22 particles with the Gaussian core exp(−4r²) in a periodic 2D cell

22 identical classical particles lie in a periodic cell of area 22, which is a square. They and their images interact by v(r) = exp(−4r²). Enclose e₀, the least value of the energy per particle e.

Bounds, including those on the frustration, are rounded outwards (lower ones down, upper ones up). Gaps come from the printed bounds.

The edges are 4.69, 4.69, and the wave exp(2πik·x) with indices (n₁ n₂) has k² = q/22, where q = n₁² + n₂². Take Ewald's split v = s + w with s = v and w = 0, as this Gaussian is narrow, and let a hat denote the Fourier transform. Then e = b + ½ Σ s(r) + ½ Σ m ŵ(k). The first sum is over a particle's partners and images, averaged over particles, and the second over k ≠ 0, with m = |Σ exp(2πik·x)|²/484. The constant is b = [ŵ(0) − w(0)]/2 = 0. Both sums are nonnegative, so e₀ ≥ 0.

A Bravais lattice fits if its reciprocal basis has integer indices with determinant ±22. The best found are:
basis | q | first three r (partners) | ½ Σ s | e, at most
(4 −2) (1 5) | 20, 26 | 0.953 (2), 1.087 (2), 1.243 (2) | 0.037292 | 0.03730
(4 2) (3 −4) | 20, 25 | 0.953 (2), 1.066 (2), 1.297 (2) | 0.03823 | 0.03823
(1 4) (5 −2) | 17, 29 | 0.879 (2), 1.148 (2), 1.348 (2) | 0.0514 | 0.0514
(3 2) (2 −6) | 13, 40 | 0.769 (2), 1.348 (2), 1.365 (2) | 0.09544 | 0.0955
The best of 304 numerical descents is lower by 0.00366. A particle's nearest partners average 0.36 at 0.97, 2.36 at 1.00–1.05, 2.27 at 1.06–1.13, 0.18 at 1.14, 0.18 at 1.18 and 0.18 at 1.20, and its verified energy gives e₀ ≤ 0.03364.

Following Delsarte and Yudin, move a function g(x) = Σ g_k cos(2πk·x)/22 from the first sum to the second. Both stay nonnegative if g lies below s summed over images and g_k ≥ −ŵ(k), and the bound rises by [g₀ − g(0)]/2. Linear programs find g, and Taylor bounds on boxes prove the inequality. Gaps are relative to the 0.0336 between b and the upper bound. The relaxed (dual) optimum can give an unused wave an impossible m ≤ −0.002, and the first with k² < 5.5 is named.
q up to | waves | lower bound | gap | violated | seconds
5 | 20 | 0.0051 | 85% | m(2 2) = −0.76 | 0.09
13 | 44 | 0.02712 | 19% | m(4 1) = −0.15 | 0.1
20 | 68 | 0.02903 | 14% | m(5 0) = −0.079 | 0.1
49 | 148 | 0.02963 | 12% | m(7 1) = −0.020 | 0.3
73 | 232 | 0.03008 | 11% | m(7 5) = −0.10 | 0.4
109 | 348 | 0.03011 | 11% | m(10 4) = −0.050 | 0.4
So 0.03011 ≤ e₀ ≤ 0.03364.

Some waves of the best certificate, with m averaged over those related by symmetry (uncertified; 0 means zero within the solvers' tolerance):
indices | number | q | k | g_k | m, relaxed | m, trial
(1 0) | 4 | 1 | 0.213 | 0.220 | 0 | 0.0003
(1 1) | 4 | 2 | 0.302 | 0.185 | 0 | 0.00064
(2 0) | 4 | 4 | 0.426 | 0.130 | 0 | 0.0001
(2 1) | 8 | 5 | 0.477 | 0.108 | 0 | 0.00037
(2 2) | 4 | 8 | 0.603 | 0.0589 | 0 | 0.00046
(3 0) | 4 | 9 | 0.640 | 0.0472 | 0 | 0.0001
(3 1) | 8 | 10 | 0.674 | 0.0375 | 0 | 0.00037
(3 2) | 8 | 13 | 0.769 | 0.0169 | 0 | 0.0042
(4 0) | 4 | 16 | 0.853 | 0.00686 | 0 | 0.00048
(4 1) | 8 | 17 | 0.879 | 0.00382 | 0 | 0.0096
(3 3) | 4 | 18 | 0.905 | 0.0025 | 0 | 0.028
(4 2) | 8 | 20 | 0.953 | 0 | 0.032 | 0.042
(4 3) | 8 | 25 | 1.066 | 0 | 0.30 | 0.25
(5 0) | 4 | 25 | 1.066 | 0 | 0.14 | 0.096
(5 1) | 8 | 26 | 1.087 | 0 | 0.27 | 0.18
(5 2) | 8 | 29 | 1.148 | 0 | 0.082 | 0.16
(4 4) | 4 | 32 | 1.206 | 0.00088 | 0 | 0.015
(5 3) | 8 | 34 | 1.243 | 0.0012 | 0 | 0.0061
(6 0) | 4 | 36 | 1.279 | 0.0019 | 0 | 0.025
(6 1) | 8 | 37 | 1.297 | 0.0020 | 0 | 0.021
Over all waves, and from unrounded values, the trial's ½ Σ (ŵ + g_k) m is 53% of the gap, with 8% from (3 2), and its pairs' s − g is the rest.

The infinite triangular crystal has e = 0.02960. This cell provably frustrates it, by between 0.00051 and 0.0041 per particle.